Two-sided bounds for a Dirac particle in an inverse power

In the continuum in three dimensions (ħ = c = 1, unit mass), the radial Dirac equations are G′ + κG/r = (1 + E − V)F and F′ − κF/r = (1 − E + V)G, with V = −0.2/r^(3/4). Bound the lowest level above −1 for κ = −3 (3d5/2), κ = 2 (3d3/2) and κ = −4 (4f7/2). Errors are relative to the binding energy 1 − E.

Bounds are rounded outwards (lower ones down, upper ones up). Errors come from the printed numbers.

Eliminating F shows that Q = ∫[(G′ + κG/r)²/(1 + E − V) + (1 − E + V)G²] dr vanishes on an eigenfunction. Its denominator is positive for E > −1, as V ≤ 0. Completing the square with any guess y(r) for −F/G gives Q ≥ ∫(1 + y²)(L − E)G² dr, where L = V + (1 − y² + y′ − 2κy/r)/(1 + y²). So E ≥ inf L. Since Q falls as E rises, any G with Q < 0 at a trial energy under 1 puts a level below it (Talman's minimax). Averages are taken in G². From a simple start, and with coefficients from convex optimization, each step adds the term that does best and can be rounded and proved in interval arithmetic, with near ties going to the shorter formula. A few of the others, picked by rank, are compared with it, using unrounded and uncertified optima. The tables give L at a few radii, the lower bound's error, and the time to round and prove it. Errors are measured from the middle of a validated node count's interval.

Take κ = −3 (3d5/2).
1. With y = 0.057, L = V + (0.996751 + 0.342/r)/1.003249 ≥ 0.98926, tightest at r ≈ 27.
2. Adding 1/(20 + r) removes 98% of the error. That gain would be 97% as large with e^(−0.05r) and 50% with r/(100 + r). With y = 0.0675 − 0.549/(20 + r), y′ + 6y/r = 0.405/r − 2.745(24 + r)/(r(20 + r)²) and L ≥ 0.9895137, tightest at r ≈ 19 and 42.
3. Adding e^(−0.2r) removes 68% of the error. That gain would be 94% as large with r/√(25 + r²) and 29% with r e^(−0.01r). With y = 0.06736 − 0.5445/(20 + r) − 0.005e^(−0.2r), y′ + 6y/r = 0.40416/r − 2.7225(24 + r)/(r(20 + r)²) + 0.001(r − 30)e^(−0.2r)/r and L ≥ 0.989518, tightest at r ≈ 13 and 34.
4. Adding r e^(−0.02r) removes 78% of the error. That gain would be 97% as large with e^(−0.05r) and 83% with r/(5 + r). With y = 0.0687 − 0.5734/(20 + r) − 0.00512e^(−0.2r) − 0.00004569r e^(−0.02r), y′ + 6y/r = 0.4122/r − 2.867(24 + r)/(r(20 + r)²) + 0.001024(r − 30)e^(−0.2r)/r + 0.0000009138(r − 350)e^(−0.02r) and L ≥ 0.98951954, tightest at r ≈ 13, 27 and 48.
A node count gives 0.989519982 < E < 0.989519983.
step | L(10) | L(20) | L(29) | L(42) | L(60) | error | time
1 | 0.99205 | 0.98942 | 0.98927 | 0.98952 | 0.98993 | 2.5% | 20 ms
2 | 0.989662 | 0.9895139 | 0.9895160 | 0.9895140 | 0.9895229 | 0.060% | 0.1 s
3 | 0.9895247 | 0.9895194 | 0.9895184 | 0.9895194 | 0.9895341 | 0.019% | 0.2 s
4 | 0.98952460 | 0.98951971 | 0.98951957 | 0.98951957 | 0.98951965 | 0.0042% | 0.4 s
G = r³ e^(−0.11r) has ⟨V⟩ ≈ −0.01649528 and ⟨0.11²/(1.989537 − V)⟩ ≈ 0.00603185, whose sum is below −0.010463, so E ≤ 0.989537 (0.16%). G = r^3.31 e^(−0.124r) has ⟨V⟩ ≈ −0.0167881235 and ⟨(0.31/r − 0.124)²/(1.9895208 − V)⟩ ≈ 0.0063088587, whose sum is below −0.0104792, so E ≤ 0.9895208 (0.0078%). The Schrödinger equation gives about 0.9895384, rest mass included, which these bounds exclude even without the node count.

Take κ = 2 (3d3/2).
1. With y = −0.07, L = V + (0.9951 + 0.28/r)/1.0049 ≥ 0.9824, tightest at r ≈ 12.
2. Adding r/(1 + r) removes 99.6% of the error. That gain would be 93% as large with r/√(400 + r²). With y = −2.77 + 2.83544r/(1 + r), y′ − 4y/r = 11.08/r − 2.83544(3 + 4r)/(1 + r)² and L ≥ 0.989455, tightest at r ≈ 16 and 37.
3. Adding r/√(400 + r²) removes 71% of the error. That gain would be 80% as large with r/(25 + r²). With y = −2.96 + 3.0531r/(1 + r) − 0.02507r/√(400 + r²), y′ − 4y/r = 11.84/r − 3.0531(3 + 4r)/(1 + r)² + 0.10028(300 + r²)/(400 + r²)^(3/2) and L ≥ 0.9894772, tightest at r ≈ 24 and 57.
A node count gives 0.989486150 < E < 0.989486151.
step | L(10) | L(19) | L(29) | L(42) | L(60) | error | time
1 | 0.9825 | 0.9829 | 0.9839 | 0.9848 | 0.9856 | 67% | 10 ms
2 | 0.989878 | 0.989462 | 0.989461 | 0.989458 | 0.989503 | 0.30% | 0.1 s
3 | 0.9895058 | 0.9894805 | 0.9894787 | 0.9894796 | 0.9894774 | 0.085% | 0.3 s
G = r³ e^(−0.11r) has ⟨V⟩ ≈ −0.01649528 and ⟨(5/r − 0.11)²/(1.989504 − V)⟩ ≈ 0.00599891, whose sum is below −0.010496, so E ≤ 0.989504 (0.17%). G = r^3.28 e^(−0.124r) has ⟨V⟩ ≈ −0.0169009152 and ⟨(5.28/r − 0.124)²/(1.9894871 − V)⟩ ≈ 0.0063879288, whose sum is below −0.0105129, so E ≤ 0.9894871 (0.0090%).

Take κ = −4 (4f7/2).
1. With y = 0.048, L = V + (0.997696 + 0.384/r)/1.002304 ≥ 0.9924, tightest at r ≈ 43.
2. Adding 1/(20 + r) removes 96% of the error. That gain would be 99% as large with r/√(2500 + r²). With y = 0.0552 − 0.5075/(20 + r), y′ + 8y/r = 0.4416/r − 0.5075(160 + 7r)/(r(20 + r)²) and L ≥ 0.9925329, tightest at r ≈ 47.
3. Adding r e^(−0.02r) removes 92% of the error. That gain would be 97% as large with r/(2500 + r²). With y = 0.05682 − 0.5387/(20 + r) − 0.00006026r e^(−0.02r), y′ + 8y/r = 0.45456/r − 0.5387(160 + 7r)/(r(20 + r)²) + 0.0000012052(r − 450)e^(−0.02r) and L ≥ 0.99253751, tightest at r ≈ 22 and 48.
A node count gives 0.992537899 < E < 0.992537900.
step | L(20) | L(32) | L(45) | L(62) | L(90) | error | time
1 | 0.99341 | 0.99251 | 0.99241 | 0.99253 | 0.99281 | 1.8% | 20 ms
2 | 0.9925354 | 0.9925377 | 0.9925331 | 0.9925397 | 0.9925774 | 0.067% | 70 ms
3 | 0.99253802 | 0.99253807 | 0.99253754 | 0.99253782 | 0.99253781 | 0.0052% | 0.2 s
G = r⁴ e^(−0.095r) has ⟨V⟩ ≈ −0.011957432 and ⟨0.095²/(1.992545 − V)⟩ ≈ 0.004502376, whose sum is below −0.007455, so E ≤ 0.992545 (0.095%). G = r^4.43 e^(−0.105r) has ⟨V⟩ ≈ −0.0119531530 and ⟨(0.43/r − 0.105)²/(1.99253819 − V)⟩ ≈ 0.0044913395, whose sum is below −0.00746181, so E ≤ 0.99253819 (0.0039%).

Without the node counts, the best bounds above put E(2) − E(−3) between −0.000044 and −0.000032, which fixes the sign of this spin–orbit splitting, and E(−4) − E(2) between 0.003050 and 0.003061.